Ground-state bootstrap of a double well coupled to a harmonic mode

On the whole of ℝ², with ħ = 1, H = ½(p_x² + p_y²) + V and
  V = 0.5(x² − 2)² − 0.1x + 0.5y² + x²y².
Bound the ground energy E₀ on both sides.

Bounds, including derived ones, are rounded outwards (lower ones down, upper ones up). Widths, growth factors and percentages come from the printed numbers, and keep two significant digits.

Expanded, V = 0.5x⁴ + x²y² − 2x² + 0.5y² − 0.1x + 2. The ground state is invariant under y → −y. The partial derivatives of V are
  V_x = 2x³ + 2xy² − 4x − 0.1
  V_y = 2x²y + y
Stationarity, ⟨[H, O]⟩ = 0, gives
  O = xp_x: ⟨p_x²⟩ = 2⟨x⁴⟩ + 2⟨x²y²⟩ − 4⟨x²⟩ − 0.1⟨x⟩
  O = yp_y: ⟨p_y²⟩ = 2⟨x²y²⟩ + ⟨y²⟩
  O = p_x: 2⟨x³⟩ + 2⟨xy²⟩ − 4⟨x⟩ − 0.1 = 0
So E₀ = ⟨ε⟩, with ε = 1.5x⁴ + 3x²y² − 4x² + y² − 0.15x + 2.

Every state has ⟨O†O⟩ ≥ 0, and the ground state also has ⟨O†[H, O]⟩ ≥ 0, as O cannot lower its energy. For O = ∂_x + W, with a polynomial W, these are ⟨P⟩ ≥ 0 and ⟨N⟩ ≥ 0, where
  P = xV_x + W² − W_x, N = ½V_xx − 2WV_x + 0.5|∇W|², and likewise in the other variables.

From below:
  O = ∂_x − 0.2 + 0.2x + 0.1x²: P₁ = 2.01x⁴ + 2x²y² + 0.04x³ − 4x² − 0.38x − 0.16
  O = ∂_y + y: P₂ = 2x²y² + 2y² − 1
  ε − 0.5P₁ − 0.5P₂ = 0.495x⁴ + x²y² − 0.02x³ − 2x² + 0.04x + 2.58
This equals 0.5 + x²y² + vᵀGv, where the positive pivots of G's Gaussian elimination show that it is a sum of squares:
  v = (x², x, 1), G = [0.495, −0.01, −1.002; −0.01, 0.004, 0.02; −1.002, 0.02, 2.08], pivots ≈ 0.50, 0.0038, 0.052
Hence E₀ ≥ 0.5.

From above:
  O = ∂_x + 1.9x: N₃ = −7.6x⁴ − 7.6x²y² + 18.2x² + y² + 0.38x − 0.195
  O = ∂_y + 1.7y: N₄ = −6.8x²y² + x² − 3.4y² + 1.945
  −ε − 0.198N₃ − 0.354N₄ + 0.014V_x = 0.0048x⁴ + 0.912x²y² + 0.028x³ + 0.028xy² + 0.0424x² + 0.0056y² + 0.01876x − 2.65132
This equals −2.72 + Σ vᵀGv:
  v = (x², x, 1), G = [0.0048, 0.014, −0.002; 0.014, 0.0464, 0.00938; −0.002, 0.00938, 0.06868], pivots ≈ 0.0048, 0.0056, 0.026
  v = (xy, y), G = [0.912, 0.014; 0.014, 0.0056], pivots ≈ 0.91, 0.0054
Hence E₀ ≤ 2.72.

Give weight 1 to x and y and weight 2 to each momentum. Both conditions, for all O up to a total weight, and stationarity, for products of two such O, form a semidefinite program in the moments. Its least and greatest ⟨H⟩ bound E₀, and its duals are checked exactly. The width between the bounds is relative to the zero-point energy, E₀ − min V ≈ 2.16.

constraints | free moments | lower | upper | width | seconds
⟨V⟩ with position moments only | 8 | −0.1421 | none | — | 0.04
weight 2, without ⟨O†[H, O]⟩ ≥ 0 | 7 | 0.56 | none | — | 0.05
weight 2 (8 operators) | 10 | 0.56 | 2.60 | 0.94 | 0.1
weight 3 (16 operators) | 20 | 1.935 | 2.37 | 0.20 | 0.1
weight 4 (30 operators) | 30 | 2.0191 | 2.17 | 0.070 | 0.3
weight 5 (50 operators) | 48 | 2.020731 | 2.0225 | 8.2×10⁻⁴ | 1
weight 6 (80 operators) | 65 | 2.0207720 | 2.0207792 | 3.3×10⁻⁶ | 6
weight 7 (120 operators) | 93 | 2.02077308 | 2.02077312 | 1.9×10⁻⁸ | 27

Trial states give E₀ ≤ 2.048 (Hartree product) and E₀ ≤ 2.02077311 (44 oscillator states a variable). The bootstrap's upper bound passes the first at weight 5.

With constraints left out at weight 5, each bound's distance from the opposite end of the best interval, [2.02077308, 2.02077311], grows by the factor in brackets:

restriction | lower | upper
no O above weight 2 mixes variables | 1.997 (×560) | 2.23 (×120)
⟨O†O⟩ only without momenta | 2.0192 (×37) | 2.059 (×22)
⟨O†[H, O]⟩ ≥ 0 only to weight 4, stationarity kept | 2.0191 (×40) | 2.17 (×86)
no O of weight 5 acts on x | 2.0192 (×37) | 2.17 (×86)
no O of weight 5 acts on y | 2.02005 (×17) | 2.087 (×38)

The same constraints bound other means. The further columns are uncertified.

mean of | certified at weight 5 | a loose optimum at weight 2, without ⟨O†[H, O]⟩ ≥ 0 | Hartree product state
x | [0.5083, 0.5159] | 0.011 | 0.51
x² | [1.1423, 1.1447] | 2.03 | 1.14
y² | [0.29879, 0.29903] | 0.50 | 0.28
x²y² | [0.28573, 0.28618] | 0 within 10⁻⁴ | 0.31
x⁴ | [2.3403, 2.3471] | 4.12 | 2.30
p_x² | [0.6317, 0.6366] | 0.12 | 0.63

The variance of x is at least 0.876, so the dipole sum rule makes its polarizability at least 4 × 0.876² ≥ 3.069. A Gaussian with variances 0.24 and 0.26, centred at (1, 0), gives E₀ ≤ 2.181, above the best upper bound by 7.4% of the zero-point energy. The harmonic approximation min V + ½Σω, with min V ≈ −0.142 and ω ≈ 2.25, 2.87, gives 2.418, which is provably too high.